Ising model on the flattened diamond lattice, with J₁, J₂ and Y

The infinite flattened diamond lattice has sites (0,0,0), (1,1,1), repeated with periods (0,0,4), (2,0,2) and (0,2,2), with metric R² = 7x² + 7y² + z². Each site has a spin σ = ±1, and H = Σ J σᵢσⱼ + Σ Y σᵢσⱼσₖσₗ, counting each pair once, with couplings labelled by symmetry class. Y acts on every image of the parallelogram (0,0,0), (1,1,1), (0,0,4), (1,1,5) (2 per site).

class | R² | example | pairs per site
1 | 15 | (0,0,0) to (1,1,1) | 2
2 | 16 | (0,0,0) to (0,0,4) | 1

Bound the ground-state energy per site, E₀, for (J₁, J₂, Y) = (3, 2, 1) and (−2, 1, 1).

With spatial averages C = ⟨σᵢσⱼ⟩ and U = ⟨σᵢσⱼσₖσₗ⟩, the energy per site is E = 2J₁C₁ + J₂C₂ + 2YU. An inequality that holds in every state of a small cluster can be averaged over all the cluster's symmetry images. That makes it a linear constraint on these moments in any configuration, periodic or not. Below, a, b, c, … are the values on a cluster's sites, in order, and brackets give the classes of their pairs. Each step adds a constraint that the last optimum violates, and minimizes E again. The steps were picked from a wider search, with the final certificate known.

For (3, 2, 1), E = 6C₁ + 2C₂ + 2U. Term by term, E ≥ −10 at the moments (C₁, C₂, U) = (−1, −1, −1).
On the parallelogram a (0,0,0), b (1,1,1), c (0,0,4), d (1,1,5), add these lines, whose means follow the arrows:
  ab + cd → 2C₁
  abcd → U
Over 2⁴ states the least sum is −1, so L₁ = 1 + 2C₁ + U ≥ 0. It was −2 at the last optimum; now linear programming gives E ≥ −6 at (−1, −1, 1).
On the 5-site cluster a (1,−1,3), b (0,0,4), c (0,0,0), d (1,1,1), e (2,0,2) [ab, cd, de, ea in class 1; bc in 2], one of a ≠ b, b ≠ c, c ≠ d, d ≠ e, e ≠ a must fail. Their failure rates obey 4(1 + C₁)/2 + (1 + C₂)/2 ≥ 1, or L₂ = 3 + 4C₁ + C₂ ≥ 0. It was −2; now E ≥ −5 at (−1/2, −1, 0).
On the sites of L₁, add:
  ac + bd → 2C₂
  abcd → U
Over 2⁴ states the least sum is −1, so L₃ = 1 + 2C₂ + U ≥ 0. It was −1; now E ≥ −22/5 at (−3/5, −3/5, 1/5).
The certificate is E + 22/5 = (7/5)L₁ + (4/5)L₂ + (3/5)L₃, in which no term is negative. From above, a search of periodic cells suggests σ = −1 only where z ≡ 0, 2 mod 5 (10-site cell). Per cell 16 of 20 and 8 of 10 pairs are antiparallel, which matches the optimum, so E₀ = −22/5.
Relative to the ordering energy (a uniformly random configuration’s energy minus this one’s), 22/5, the gap went 127%, 36%, 14%, 0, and dropping one constraint reopens it to 48% (L₁), 36% (L₂) or 14% (L₃). For general couplings the multipliers are (J₁ − 2J₂ + 8Y)/5 on L₁, (2J₁ + J₂ − 4Y)/5 on L₂ and (2J₂ + 2Y − J₁)/5 on L₃. Varying Y alone, the proof holds for 1/8 ≤ Y ≤ 2. Below 1/8 the structure is beaten by σ = −1 only where x + y − z ≡ 0, 5 mod 8 (4-site cell), with moments (−1/2, −1, 1). Above 2 it is beaten by σ = −1 only where z ≡ 0, 3, 5 mod 8 (8-site cell), with moments (−1/2, −1/2, 0).

For (−2, 1, 1), E = −4C₁ + C₂ + 2U. With L₁ to L₃, E ≥ −6 at (1, 0, −1).
On the sites of L₁, add:
  −(ab + cd) → −2C₁
  abcd → U
Over 2⁴ states the least sum is −1, so L₄ = 1 − 2C₁ + U ≥ 0. It was −2; now E ≥ −3 at (1, −1, 1).
On a (0,0,4), b (1,−1,3), c (2,0,2), d (1,1,1), e (0,0,0) [ab, bc, cd, de in 1; ea in 2], one of a = b, b = c, c = d, d = e, e ≠ a must fail. Their failure rates obey 4(1 − C₁)/2 + (1 + C₂)/2 ≥ 1, or L₅ = 3 − 4C₁ + C₂ ≥ 0. It was −2; now E ≥ −13/5 at (3/5, −3/5, 1/5).
The certificate is E + 13/5 = (2/5)L₃ + (8/5)L₄ + (1/5)L₅. Take σ = −1 only where z ≡ 0, 1, 2, 3, 4 mod 10 (10-site cell). Per cell 4 of 20 and 8 of 10 pairs are antiparallel, which matches the optimum, so E₀ = −13/5.
Relative to the ordering energy, 13/5, the gap went 131%, 15%, 0, and dropping one constraint reopens it to 15% (L₃), 92% (L₄) or 15% (L₅). The simpler choice of σ = +1 only where z ≡ 0, 1, 2 mod 8 (8-site cell) has moments (1/2, −1/2, 0), so the certificate's nonzero term is L₅ = 1/2, and it lies (1/5)·(1/2) = 1/10 above the lower bound.

The searches whose results were kept took 0.8 s.